Spin-polarized electrons in a Landau level at ν = 5/11 with V₁, V₃ and V₅ repulsion: bounds in the thermodynamic limit

Spin-polarized electrons are restricted to a Landau level of the infinite plane, at filling ν = 5/11. Pairs of relative angular momentum m have the energies V₁ = 1, V₃ = 0.5 and V₅ = 0.5, and the others none. The magnetic length is 1. Bound e, the least energy per particle of a translation-invariant state.

Bounds are rounded outwards (lower ones down, upper ones up). Gaps come from the printed numbers.

Uniform Hartree–Fock has e₀ = 2ν Σ V_m = 20/11. Fourier components b_G of the local filling add Σ b_G² U(G)/(2ν), where U = 4 Σ V_m L_m(G²) exp(−G²/2) = (8 − 20 G² + 13 G⁴ − (11/3) G⁶ + (5/12) G⁸ − (1/60) G¹⁰) exp(−G²/2). These periodic states (the crystals are triangular), averaged over translations, bound e from above. Each shows its first shells with |b_G| > 0.002, with U at the unrounded G, and r collects the other shells and the rounding.
Stripes of wave number 1.15, G ≈ 1.15, 2.30, 3.45: e₀ + (11/10)·[2·0.315²·(−1.542) + 2·0.045²·(−1.388) + 2·0.097²·(−0.494) + r] ≤ 1.464, with r ≈ −0.0016.
Electron crystal, G ≈ 1.82, 3.15, 3.63: e₀ + (11/10)·[6·0.198²·(−1.019) + 6·0.044²·(−0.398) + 6·0.008²·(−0.616) + r] ≤ 1.549, with r ≈ −0.0002.
Two-electron bubbles, G ≈ 1.28, 2.22, 2.57: e₀ + (11/10)·[6·0.177²·(−1.400) + 6·0.031²·(−1.394) + 6·0.057²·(−1.107) + r] ≤ 1.478, with r ≈ −0.017.
Three-electron bubbles, G ≈ 1.05, 1.82, 2.10: e₀ + (11/10)·[6·0.173²·(−1.481) + 6·0.039²·(−1.019) + 6·0.060²·(−1.326) + r] ≤ 1.460, with r ≈ −0.022.

The pair projector on m has the Fourier transform 4π L_m(q²) exp(−q²/2), with Laguerre's L_m. A positive-definite interaction costs at least its Hartree energy less its self-energy, which for that projector is ν − (−1)^m per particle. Pairs with even m don't occur, so their energies can be changed freely, and the others can be lowered. So use any pair energies w_m with w_m ≤ V_m for odd m and P(x) = Σ w_m L_m(x) ≥ 0 for x = q² ≥ 0. Then e ≥ −(6/11) Σ_even w_m + (16/11) Σ_odd w_m.
With w₀, …, w₄ = 1.895, 1, 0.787, 0.429, 0.215, Σ w_m L_m(x) = 4.326 − 4.721 x + 3.364 x²/2! − 1.289 x³/3! + 0.215 x⁴/4!. An exact root count shows P ≥ 0, with local minima of 0.0014 at q ≈ 1.50 and 0.026 at q ≈ 3.12. So e ≥ (−6/11)·2.897 + (16/11)·1.429 ≥ 0.498.
With w₀, …, w₆ = 1.617, 1, 0.802, 0.5, 0.39, 0.234, 0.117, Σ w_m L_m(x) = 4.66 − 7.536 x + 8.737 x²/2! − 6.74 x³/3! + 3.315 x⁴/4! − 0.936 x⁵/5! + 0.117 x⁶/6!. An exact root count shows P ≥ 0, with local minima of 0.0015 at q ≈ 1.31, 0.0062 at q ≈ 2.47 and 0.73 at q ≈ 4.02. So e ≥ (−6/11)·2.926 + (16/11)·1.734 ≥ 0.926.

The table gives the best such bound, with w_m to six places, as more m are used, so its rows are separate certificates that can beat the more coarsely rounded working above. It also describes the dual optimum (uncertified): the rings where P = 0, which carry all its structure factor, and its pairs per particle in each channel, which would be 10/11 without correlations.
m ≤ | e ≥ | gap | first rings, q | pairs, m = 1, 3, … | time
0 | 0.000 | 408% | – | – | 5 ms
2 | 0.000 | 408% | – | – | 70 ms
4 | 0.499 | 268% | 1.50, 3.12 | 0.50, 0 | 0.3 s
6 | 0.928 | 149% | 1.31, 2.47, 4.03 | 0.56, 0.73, 0 | 0.3 s
8 | 0.928 | 149% | 1.31, 2.47, 4.03 | 0.56, 0.73, 0, 3.27 | 0.3 s
12 | 0.935 | 147% | 1.33, 2.43, 3.31 | 0.50, 0.86, 0, 3.11 | 0.2 s
20 | 0.952 | 142% | 1.28, 2.38, 2.55 | 0.59, 0.73, 0, 2.86 | 0.4 s
32 | 0.953 | 142% | 1.27, 2.33, 2.50 | 0.60, 0.71, 0, 2.87 | 0.5 s
So 0.953 ≤ e ≤ 1.460, with the lower bound from the row m ≤ 32, whose own certificate isn't printed. Gaps are shares of e₀ − 1.460 ≈ 0.358, and include the trial state's error.

Other fillings, with m ≤ 20:
ν | e ≥ | e ≤ | best state tried
1/6 | 0.000 | 0.085 | electron crystal
1/4 | 0.052 | 0.521 | electron crystal
1/3 | 0.417 | 0.884 | two-electron bubbles
2/5 | 0.711 | 1.204 | two-electron bubbles
1/2 | 1.156 | 1.662 | three-electron bubbles